Eight strictly correlated electrons in a dome-shaped dot with a dome-shaped core

In the continuous plane, eight electrons have a density ρ that is the sum of a part ∝ (1 − r²/4)² for r < 2, holding 2, and a part ∝ √(1 − r²/16) for r < 4, holding 6. Pairs at distance d repel with w = 1/d. V is the least mean repulsion of any plan, a joint distribution of the 8 positions with density ρ.

Bounds on V and on integrals are rounded outwards (lower ones down, upper ones up), and percentages come from the printed numbers unless stated otherwise. The tangent's constant term is rounded down.

For a closed-form bound, project each position stereographically to a unit vector X in three dimensions, with r = 1.6 on the equator. Then 1/d = cc′/|X − X′| for c² = 3.2/(2.56 + r²). By its tangent in |X − X′|² near 1.5², 1/|X − X′| is at least 0.7037 + 0.2963 X·X′. The pair sums are squares of Σc and ΣcX less self-terms, and a mean square is at least the squared mean. With ∫ρc ≥ 5.874, ∫ρc² ≤ 4.664 and |∫ρcX| ≥ 0.44, this gives V ≥ ½[0.7037(5.874² − 4.664) + 0.2963(0.44² − 4.664)] ≥ 9.8.

Upper bounds. The mean number N(r) within r is 1, 2, … at r = 0.732, 1.10, 1.48, 1.95, 2.43, 2.88, 3.34. Cut ρ into 1600 thin annuli of equal weight, deal them into 200 equally likely configurations, optimize each one's angles and rotate it at random. Placing electrons at N(r) = t, 1 + t, 2 + t, … for 0 < t < 1 gives V ≤ 10.5542, the zigzag t, 2 − t, 2 + t, 4 − t, 4 + t, … gives 10.4904, and annealing the deal gives 10.4800 (4 s).

Lower bounds. Suppose w ≥ g = u(r) + u(r′) + Σ_{l≤L} K_l(r, r′) cos lθ at all radii and mutual angles θ, where each kernel K_l is positive semidefinite. Summed over all pairs and self-pairs, its term is a sum of squared multipole moments, which average at least those of ρ (zero for l > 0). So V ≥ 7∫ρu + ½∬ρρK₀ − ½Σ∫ρK_l(r, r). A semidefinite program finds g in 18 radial splines, and interval arithmetic checks it everywhere, lowering it slightly where needed. Gaps to the best plan are relative to its repulsion:
L | unknowns | V ≥ | gap | time | g at r = r′ = 1.9
0 | 171 | 8.1108 | 23% | 5 s | 0.263
1 | 342 | 9.9078 | 5.5% | 6 s | 0.367 + 0.138 cos θ
2 | 513 | 10.3540 | 1.2% | 7 s | 0.424 + 0.216 cos θ + 0.056 cos 2θ
3 | 684 | 10.4590 | 0.20% | 7 s | 0.454 + 0.261 cos θ + 0.087 cos 2θ + 0.022 cos 3θ
4 | 855 | 10.4645 | 0.15% | 8 s | 0.462 + 0.274 cos θ + 0.097 cos 2θ + 0.028 cos 3θ + 0.005 cos 4θ
6 | 1197 | 10.4650 | 0.14% | 11 s | 0.462 + 0.274 cos θ + 0.096 cos 2θ + 0.028 cos 3θ + 0.004 cos 4θ
Terms of g under 0.0005 in size are left out.

So 10.4650 ≤ V ≤ 10.4800. What follows is uncertified. In the best plan, multipole fluctuations account for 3% of the unrounded gap (l = 0), 10% (l = 1), 7% (l = 2), 4% (l = 3), 4% (l = 4) and 2% (l = 5). The rest is any other l, w − g on the plan's pairs, and discretization.

The bound's derivative approximates the Kantorovich potential v = δV/δρ; a trap −v would balance the repulsion. The last three columns are averages over the best plan, for an electron at r and for the count within r:
r | N(r) | ρ | v − v(3.8) | r² × outward force | distance to nearest neighbour | count's variance
0.31 | 0.19 | 0.63 | 2.44 | 0.04 | 1.4 | 0.16
0.56 | 0.61 | 0.58 | 2.31 | 0.21 | 1.4 | 0.24
0.87 | 1.35 | 0.49 | 2.08 | 0.63 | 1.4 | 0.23
1.1 | 1.99 | 0.40 | 1.88 | 1.07 | 1.4 | 0.51
1.4 | 2.80 | 0.29 | 1.62 | 1.75 | 1.5 | 0.17
1.8 | 3.71 | 0.18 | 1.26 | 2.76 | 1.7 | 0.27
2.1 | 4.30 | 0.15 | 1.01 | 3.56 | 1.9 | 0.29
2.5 | 5.15 | 0.14 | 0.717 | 4.36 | 2.1 | 0.64
2.8 | 5.81 | 0.13 | 0.519 | 4.85 | 2.2 | 0.16
3.2 | 6.70 | 0.11 | 0.288 | 5.41 | 2.4 | 0.79
3.5 | 7.32 | 0.087 | 0.137 | 5.77 | 2.6 | 0.80
3.8 | 7.82 | 0.056 | 0 | 6.11 | 2.8 | 0.33

How closely the rounded series for g follow w at r = r′ = 1.9 (rounded and not yet lowered, they can slightly exceed it):
θ | w | L = 1 | L = 2 | L = 4 | L = 6
15° | 2.016 | 0.500 | 0.681 | 0.833 | 0.832
30° | 1.017 | 0.487 | 0.639 | 0.745 | 0.745
45° | 0.688 | 0.465 | 0.577 | 0.631 | 0.632
60° | 0.526 | 0.436 | 0.504 | 0.520 | 0.521
75° | 0.432 | 0.403 | 0.431 | 0.432 | 0.432
90° | 0.372 | 0.367 | 0.368 | 0.370 | 0.370
105° | 0.332 | 0.331 | 0.320 | 0.329 | 0.330
120° | 0.304 | 0.298 | 0.288 | 0.302 | 0.303
150° | 0.272 | 0.247 | 0.265 | 0.271 | 0.271
180° | 0.263 | 0.229 | 0.264 | 0.262 | 0.260

Each program's dual is a relaxed pair distribution. In any plan 8 + 2⟨Σ_{i<j} cos lθ⟩ is a mean square, but these distributions need to keep it nonnegative only for l ≤ L:
l | L = 1 | L = 2 | L = 4 | L = 6 | plan
1 | 0.4 | 0.1 | 0.1 | 0.1 | 0.04
2 | −42 | 1.8 | 1.0 | 1.1 | 1.1
3 | 28 | −30 | 4 | 4 | 3
4 | 45 | 32 | 1.4 | 0.9 | 1.0
5 | −17 | 4 | 14 | 16 | 15
6 | −13 | 28 | 15 | 22 | 10

Some of the plan's configurations, as radii and angles from the outermost, with their repulsion before rounding:
3.8 at 0°, 3.8 at 90°, 2.1 at 192°, 2.1 at 256°, 1.5 at 321°, 1.5 at 127°, 1.2 at 44°, 0.22 at 225°: repulsion 10.4
3.7 at 0°, 3.5 at 85°, 2.4 at 239°, 2.1 at 173°, 1.8 at 304°, 1.2 at 109°, 1.1 at 22°, 0.39 at 233°: repulsion 10.4
3.3 at 0°, 3.2 at 75°, 2.6 at 245°, 2.5 at 178°, 1.6 at 306°, 1.4 at 120°, 0.88 at 30°, 0.51 at 220°: repulsion 10.5
3.1 at 0°, 3.0 at 73°, 2.8 at 240°, 2.6 at 172°, 1.7 at 301°, 1.2 at 117°, 0.80 at 22°, 0.60 at 221°: repulsion 10.5
3.0 at 0°, 2.9 at 122°, 2.8 at 289°, 2.7 at 192°, 1.7 at 61°, 1.2 at 242°, 0.73 at 341°, 0.69 at 140°: repulsion 10.5